An entropy bound for a polygonal well

(a) A particle in the plane has H = −∇² + N (ħ²/2m = 1), where N = max[|x − 3y|, |3x|, |3x + y|, |3y|]. Enclose its lowest energy E₀.
(b) As in (a), with N = max[|y − 4x|, |−3x − y|, |−3y|, |x − 3y|].
(c) As in (a), with N = max[|y − 6x|, |−3y|, |x − 3y|].

Bounds are rounded outwards (lower ones down, upper ones up). Percentage gaps come from the rounded numbers as printed.

(a) Cut the polygon N ≤ 1 into triangles from the origin, which come in opposite pairs. Half of the polygon's sides are
  x − 3y = 1 from (0, −1/3) to (1/3, −2/9): area 1/18, |∇N|² = 10
  3x = 1 from (1/3, −2/9) to (1/3, 0): area 1/27, |∇N|² = 9
  3x + y = 1 from (1/3, 0) to (2/9, 1/3): area 1/18, |∇N|² = 10
  3y = 1 from (2/9, 1/3) to (0, 1/3): area 1/27, |∇N|² = 9
So its area is A = 2(1/18 + 1/27 + 1/18 + 1/27) = 10/27, and |∇N|² has the mean μ = 2(5/9 + 1/3 + 5/9 + 1/3)/(10/27) = 48/5.

The logarithmic Sobolev inequality and Gibbs's principle give βE₀ ≥ 2 + ln(πβ/Z) for every β > 0, where Z = ∫exp(−βN) = 2A/β². The best β makes the right side 3. The logarithmic Sobolev bound is E₀ ≥ 3(π/(2eA))^(1/3) = 3(27π/(20e))^(1/3) > 3.479.

The state exp(−aN²/2) has the energy μa + √(π/(4a)). The best width of the trial state gives E₀ ≤ 3(πμ/16)^(1/3) = 3(3π/5)^(1/3) < 3.706.

So 3.479 ≤ E₀ ≤ 3.706, a gap of 6.1% of the upper bound. A grid gives about 3.56 (uncertified).

(b) Half of the polygon's sides are
  y − 4x = 1 from (−2/11, 3/11) to (−2/7, −1/7): area 4/77, |∇N|² = 17
  −3x − y = 1 from (−2/7, −1/7) to (−2/9, −1/3): area 2/63, |∇N|² = 10
  −3y = 1 from (−2/9, −1/3) to (0, −1/3): area 1/27, |∇N|² = 9
  x − 3y = 1 from (0, −1/3) to (2/11, −3/11): area 1/33, |∇N|² = 10
So its area is A = 2(4/77 + 2/63 + 1/27 + 1/33) = 628/2079, and |∇N|² has the mean μ = 2(68/77 + 20/63 + 1/3 + 10/33)/(628/2079) = 3819/314.

The logarithmic Sobolev bound is E₀ ≥ 3(π/(2eA))^(1/3) = 3(2079π/(1256e))^(1/3) > 3.724.

The best width of the trial state gives E₀ ≤ 3(πμ/16)^(1/3) = 3(3819π/5024)^(1/3) < 4.010.

So 3.724 ≤ E₀ ≤ 4.010, a gap of 7.1% of the upper bound. A grid gives about 3.84 (uncertified).

(c) Half of the polygon's sides are
  y − 6x = 1 from (−2/17, 5/17) to (−2/9, −1/3): area 8/153, |∇N|² = 37
  −3y = 1 from (−2/9, −1/3) to (0, −1/3): area 1/27, |∇N|² = 9
  x − 3y = 1 from (0, −1/3) to (2/17, −5/17): area 1/51, |∇N|² = 10
So its area is A = 2(8/153 + 1/27 + 1/51) = 100/459, and |∇N|² has the mean μ = 2(296/153 + 1/3 + 10/51)/(100/459) = 1131/50.

The logarithmic Sobolev bound is E₀ ≥ 3(π/(2eA))^(1/3) = 3(459π/(200e))^(1/3) > 4.15.

The best width of the trial state gives E₀ ≤ 3(πμ/16)^(1/3) = 3(1131π/800)^(1/3) < 4.94.

So 4.15 ≤ E₀ ≤ 4.94, a gap of 16% of the upper bound. A grid gives about 4.45 (uncertified).